A particle in a floor plan of 14 rectangles

· A B · ·
C D E · ·
F G H I J
K L · · ·
M N · · ·

The columns are 3, 3, 1, 3 and 1 wide, and the rows, from the top, 1, 2, 4, 4 and 3 high. Bound the lowest eigenvalue λ of the continuum −∇² in the lettered region, with ψ = 0 on its walls. Is the five-point finite-difference eigenvalue a bound here?

Bounds are rounded outwards (lower ones down, upper ones up). Gaps and percentages come from the printed bounds.

Enlarging the region lowers λ, so the enclosing 11×14 box gives λ ≥ π²(1/121 + 1/196) ≥ 0.1319. Rounding it into a disc of the same area 104 also lowers it (Faber–Krahn), so λ ≥ 2.4048²π/104 ≥ 0.1746. Along a wall-to-wall chord of length ℓ, the kinetic energy is at least π²/ℓ² per unit probability. Summed over the axis-parallel chords through a point, 1/ℓ² is 1/196 + 1/121 = 317/23716 in G; 1/169 + 1/121 = 290/20449 in F; 1/196 + 1/49 = 5/196 in D; 1/169 + 1/49 = 218/8281 in C; 1/121 + 1/49 = 170/5929 in H; 1/196 + 1/36 = 29/882 in L and N; and no less in A, B, E, I, J, K and M. So λ ≥ 317π²/23716 ≥ 0.1319.

The inscribed 6×13 rectangle CDFGKLMN gives λ ≤ 205π²/6084 ≤ 0.3326. A better trial state mixes the normalized ground states of three rectangles, each extended by zero: u₁ on CDFGKLMN (6×13, level 0.3326), u₂ on FGHIJ (11×4, level 0.6985) and u₃ on ABDEGH (4×7, level 0.8183). Where they overlap, (∫uᵢuⱼ, ∫∇uᵢ·∇uⱼ) is (0.376, 0.0528) for u₁u₂; (0.246, −0.00421) for u₁u₃; (0.513, 0.146) for u₂u₃. These are rounded to the safe side, and ψ = 5u₁ + u₂ + u₃ has ∫ψ² ≥ 34.246 and ∫|∇ψ|² ≤ 10.6097, so λ ≤ 0.3099.

Hersch's method gives each shared edge its own number p, and adds p∫ψ² over that edge to the energy on one side and −p∫ψ² on the other, which changes nothing in total. Each rectangle then separates into intervals with these Robin coefficients at their ends (∞ at walls), and λ is at least the lowest rectangle's level. The table gives each interval's two coefficients and its ground state, with rounded constants and coordinates measured within the rectangle, and adds up the exact levels, each rounded down.

rectangle | x ends: ground state | y ends: ground state | level ≥
A | (∞, 1.26): sin(0.849x) | (−1.14, ∞): sinh(0.657(1−y)) | 0.721 − 0.432 = 0.289
B | (−1.26, ∞): sinh(0.907(1−x)) | (−0.6, ∞): sin(1.05(1−y)) | −0.822 + 1.108 = 0.286
C | (∞, −0.3): sin(0.181x) | (−0.33, ∞): sin(0.488(2−y)) | 0.032 + 0.238 = 0.270
D | (0.3, 0.62): cos(0.486x − 0.55) | (−0.32, 1.14): sin(0.171(2−y) + 0.15) | 0.236 + 0.029 = 0.265
E | (−0.62, ∞): sin(1.03(1−x)) | (−0.87, 0.6): cosh(0.880(2−y) + 0.83) | 1.057 − 0.775 = 0.282
F | (∞, −0.12): sin(0.434x) | (0.08, 0.33): cos(0.284y − 0.27) | 0.188 + 0.080 = 0.268
G | (0.12, 0.46): cos(0.389x − 0.30) | (0.22, 0.32): cos(0.336y − 0.58) | 0.151 + 0.112 = 0.263
H | (−0.46, 0.6): sinh(0.361(1−x) + 0.69) | (∞, 0.87): sin(0.629y) | −0.130 + 0.395 = 0.265
I | (−0.6, 1.11): sinh(0.589(3−x) + 0.59) | (∞, ∞): sin(πy/4) | −0.348 + 0.616 = 0.268
J | (−1.11, ∞): sinh(0.581(1−x)) | (∞, ∞): sin(πy/4) | −0.338 + 0.616 = 0.278
K | (∞, −0.05): sin(0.490x) | (0.36, −0.08): sin(0.172y + 0.45) | 0.239 + 0.029 = 0.268
L | (0.05, ∞): sin(0.554(3−x)) | (0.32, −0.22): sinh(0.201y + 0.74) | 0.306 − 0.041 = 0.265
M | (∞, 0.03): sin(0.542x) | (∞, −0.36): sinh(0.165y) | 0.293 − 0.028 = 0.265
N | (−0.03, ∞): sin(0.504(3−x)) | (∞, −0.32): sin(0.115y) | 0.253 + 0.013 = 0.266

Hence λ ≥ 0.263, set by G. Subdividing tightens this. Each row below uses the optimal p on its grid for the lower bound, and Rayleigh–Ritz with piecewise biquadratic functions for the upper one. Graded parts grow as 1:3:5:… from both ends.

parts per side | numbers p | functions | lower | upper | gap/upper | time
1 | 18 | 37 | 0.266 | 0.287 | 7.3% | 6 ms
2 equal | 92 | 185 | 0.271 | 0.283 | 4.2% | 10 ms
4 equal | 408 | 817 | 0.2765 | 0.2818 | 1.9% | 30 ms
8 equal | 1712 | 3425 | 0.2790 | 0.2814 | 0.85% | 0.1 s
8 graded | 1712 | 3425 | 0.2800 | 0.2812 | 0.43% | 0.1 s
16 graded | 7008 | 14017 | 0.28077 | 0.28110 | 0.12% | 0.8 s

The certificate's 0.263 closes 83% of the gap between Faber–Krahn's 0.1746 and the upper bound 0.28110.

On a box, the five-point Laplacian always underestimates λ. On this region it gives, in floating point:

spacing | inner points | eigenvalue | verdict
1/2 | 367 | 0.28353 | too high
1/3 | 862 | 0.28269 | too high
1/4 | 1565 | 0.28224 | too high
1/6 | 3595 | 0.28180 | too high
1/8 | 6457 | 0.28159 | too high
1/12 | 14677 | 0.28139 | too high

So it is not a lower bound here.